Bounds from concavity in the Hubbard model on the ladder with unequal legs at n = 1

Spin-½ electrons move on an infinite one-dimensional lattice with sites A and B in each cell. Each cell's bonds, with the far end's cell offset in brackets, are of three types:
  α (one leg): A–A(1), with t = 1
  β (the other leg): B–B(1), with t = 0.3
  γ (rungs): A–B, with t = 1
Each site has three bonds.

  H = −Σ_bonds t T_ij + Σ_sites (U/2) q_i²,

with T_ij = Σ_σ (c†_iσ c_jσ + h.c.) and q_i = n_i − 1. Here U = 4. There is n = 1 electron per site, and e is the ground-state energy per site. Let x = 0.3 be the hopping on the β bonds. What do energy bounds at other values of x prove about w = ⟨∂H/∂x⟩ per site, in any ground state at x = 0.3?

Bounds on e and w are rounded outwards (lower ones down, upper ones up). Gaps come from the printed numbers.

Here w = −0.5⟨T_ij on β bonds⟩, averaged over equivalent terms. The ground state at x = 0.3 is a trial state at any other x, so e(x) ≤ e(0.3) + (x − 0.3)w. A lower bound at a larger x therefore limits w from below, and one at a smaller x from above.

Lower bounds come from Anderson's argument. In a symmetry-averaged state equivalent terms have equal means, so one cell of H has the same mean as any cluster operator h with the same total coefficient for each type of term. That mean is at least the lowest level of h over all particle numbers. The coefficients are optimized on the sites A0 B0 A1 B1, and then on A0 B0 A1 B1 A2 B2 A3 B3, there with T_ij and S_i·S_j allowed on further pairs (S_i the spin at i), in 6 s a point. Sites are named by position, so B1 is site B of cell 1. Upper bounds are from matrix-product states of bond dimension up to 56. The gap between the two is given relative to the energy that the upper bound gains over uncorrelated sites, filled at random so as to minimize just the on-site terms. These have energy 0.

At x = 0.3, with sites numbered from 1 as listed, the coefficients on four sites round to
  h = −T_13 − 0.3 T_24 − (T_12 + T_34)/2 + 2(q_1² + q_3²)/2 + 2(q_2² + q_4²)/2.
With 0, 1, 2, … electrons the lowest levels are about 4.00, 1.74, −0.09, −0.84, −1.556, −0.84, −0.09, 1.74, 4.00. The proved minimum gives e ≥ −1.5562/2 = −0.7781.

At x = 0.6, the coefficients on four sites round to
  h = −T_13 − 0.6 T_24 − (T_12 + T_34)/2 + 2(q_1² + q_3²)/2 + 2(q_2² + q_4²)/2.
The levels are about 4.00, 1.66, −0.31, −1.19, −1.862, −1.19, −0.31, 1.66, 4.00. The proved minimum gives e ≥ −1.8620/2 = −0.9310.

The table's other lower bounds, including all those on 8 sites, come from separate certificates that are not shown. Unless stated otherwise, what follows uses the better lower bound in each row.
x | lower bound, 4 sites | lower bound, 8 sites | upper bound | gap
0 | −0.7767 | −0.5691 | – | –
0.075 | −0.7621 | −0.5589 | – | –
0.15 | −0.7569 | −0.5520 | −0.5410 | 2.0%
0.225 | −0.7622 | −0.5490 | – | –
0.3 | −0.7781 | −0.5505 | −0.5357 | 2.8%
0.45 | −0.8395 | −0.5692 | – | –
0.6 | −0.9310 | −0.6085 | −0.5723 | 6.3%
0.9 | −1.1645 | −0.7283 | – | –
1.2 | −1.4293 | −0.8797 | – | –

The chords from x = 0.3 are:
  to 0: w ≤ (−0.5357 + 0.5691)/0.3 ≤ 0.112
  to 0.075: w ≤ (−0.5357 + 0.5589)/0.225 ≤ 0.104
  to 0.15: w ≤ (−0.5357 + 0.5520)/0.15 ≤ 0.109
  to 0.225: w ≤ (−0.5357 + 0.5490)/0.075 ≤ 0.178
  to 0.45: w ≥ (−0.5692 + 0.5357)/0.15 ≥ −0.224
  to 0.6: w ≥ (−0.6085 + 0.5357)/0.3 ≥ −0.243
  to 0.9: w ≥ (−0.7283 + 0.5357)/0.6 ≥ −0.321
  to 1.2: w ≥ (−0.8797 + 0.5357)/0.9 ≥ −0.383
So −0.224 ≤ w ≤ 0.104, from x = 0.45 and 0.075. The trial state has −0.013 (uncertified). With four sites the range is −0.993 to 0.804. The short chord to 0.225 is not the best, and over so small a step the gap 0.0148 amounts to 0.20 in w.

At x = 0.15 the best chords go to 0.3 and 0: w ≥ (−0.5505 + 0.5410)/0.15 ≥ −0.064 and w ≤ (−0.5410 + 0.5691)/0.15 ≤ 0.188, against 0.080 in the trial state.
At x = 0.6 the best chords go to 1.2 and 0.3: w ≥ (−0.8797 + 0.5723)/0.6 ≥ −0.513 and w ≤ (−0.5723 + 0.5505)/0.3 ≤ −0.072, against −0.228 in the trial state.
Thus w falls by at least 0.008 from x = 0.15 to 0.6. Concavity also fills in the table: e(0.375) is at least the average of −0.5505 and −0.5692, so at least −0.5599, and at most −0.5357 + 0.075 × (0.104) ≤ −0.5279.